Entropy of the three-species Widom–Rowlinson gas on the triangular lattice

The infinite triangular lattice has a site at each integer (x,y). Bonds join sites that differ by (1,0), (0,1) or (1,−1). Each site is empty (0, with n = 0) or holds a particle a, b or c (n = 1). cᵢⱼ is 1 for two particles of different species and otherwise 0. The Boltzmann weight has a factor (1 − cᵢⱼ) for each bond. Z sums these weights on a box of N sites with free boundaries. Bound p = lim (ln Z)/N, the entropy per site.

Bounds are rounded outwards (lower ones down, upper ones up). Gaps and percentages come from the printed numbers.

Give the states 0, a, b, c independent probabilities (1/2, 0, 1/2, 0) on every site, which breaks no exclusion. No state has an entropy above p, so p ≥ 0.6931.

Order the sites by y, then x, and write the weight as a product of one factor W per site, which depends on that site and on a few earlier ones, its shield. Summing over the last site turns its W into a number R(shield), and so on backwards, so each site multiplies Z by between min R and max R. Moving a positive factor from some sites in one W to their translates in another leaves p unchanged, and can make R more even. Site 0 is the origin, and its shield is the first k of 1, 2, … = (−1,0), (1,−1), (0,−1), (2,−1), (3,−1), (−2,0), (4,−1), (−3,0), (5,−1), (−4,0). Shield states are listed up to permuting the species. States that break an exclusion within the shield cannot occur, and are left out.

With nothing moved, only the sites that interact with site 0 matter.
With the exclusion already obeyed on 1–3 and 2–3, W = (1 − c₀₁)(1 − c₀₂)(1 − c₀₃), so R(000) = 4, R(ab0) = 1, and otherwise R = 2.
Hence 1 ≤ e^p ≤ 4, and 0.000 ≤ p ≤ 1.387.

At k = 3, move factors from 1 to 0; 2 to 0; 3 to 0 and 1,3 to 0,2.
With the exclusion already obeyed on 1–3 and 2–3, W = (1 − c₀₁)(1 − c₀₂)(1 − c₀₃) · (2/3)^(2n₀ − n₀n₂ − n₁ + n₁n₃ − n₃) · (3/4)^(n₀ − n₂), so R(0aa) = R(aa0) = R(aaa) = 2 + 1 = 3, and otherwise R = 2.
Hence 2 ≤ e^p ≤ 3, and 0.693 ≤ p ≤ 1.099.

At k = 4, move factors from 1 to 0; 2 to 0; 3 to 0; 1,3 to 0,2 and 1,2 to 0,4.
With the exclusion already obeyed on 1–3, 2–3 and 2–4, W = (1 − c₀₁)(1 − c₀₂)(1 − c₀₃) · (3/4)^(2n₀ − n₀n₂ − n₁ + n₁n₃ − n₃) · (7/8)^(n₀ − n₂) · (4/5)^(c₀₄ − c₁₂), so R(0000) = 317/128, R(000a) = 1459/640, R(00ab) = R(a00b) = R(a0ab) = 4/3 + 21/40 = 223/120, R(0a00) = R(0a0a) = 53/28, R(0aa0) = R(0aaa) = R(aa00) = R(aa0a) = R(aaa0) = R(aaaa) = 32/21 + 1 = 53/21, R(ab00) = R(ab0b) = 40/21, and otherwise R = 191/96.
Hence 223/120 ≤ e^p ≤ 53/21, and 0.619 ≤ p ≤ 0.926.

Next, arbitrary moved factors are optimized for each side separately, the lower one by a local search. The upper bound is then the Markov entropy decomposition, which replaces the entropy per site by that of a site given its shield. Gaps are relative to Δ ≈ 0.750, the midpoint of the best bounds.
k | shield states | p ≥ | p ≤ | gap/Δ | time
3 | 9 | 0.693 | 0.859 | 22% | 0.2 s
4 | 21 | 0.722 | 0.785 | 8.4% | 0.3 s
5 | 51 | 0.726 | 0.780 | 7.2% | 0.3 s
6 | 127 | 0.739 | 0.765 | 3.5% | 0.5 s
7 | 323 | 0.742 | 0.762 | 2.7% | 0.9 s
8 | 835 | 0.745 | 0.757 | 1.6% | 4 s
9 | 2,187 | 0.7462 | 0.7547 | 1.1% | 30 s
10 | 5,787 | 0.7473 | 0.7532 | 0.79% | 20 s

Adding (2,−1) at k = 4 divides the gap by 2.6, while adding (3,−1) at k = 5 removes 14% of it. The table's lower bounds first beat the product state's at k = 4. The Bethe approximation, 0.7212, lies 3.5% of Δ below the best lower bound. At k = 7, the upper bound is 1.387 with nothing moved, 1.006 with one-site factors, 0.806 with pairs, 0.767 with triples and 0.762 with four-site factors, as with all factors.

The local distribution that attains the k = 10 upper bound has, uncertified, ⟨nᵢ⟩ = 0.398, against 0.500 in the product state. With an added weight w^(nᵢ) for each site, w = 4/5 gives p ≤ 0.6697 and w = 5/4 gives p ≤ 0.8488. As p is convex in ln w, with slope ⟨nᵢ⟩, chords to p ≥ 0.7473 prove 0.34 ≤ ⟨nᵢ⟩ ≤ 0.46, averaged over sites.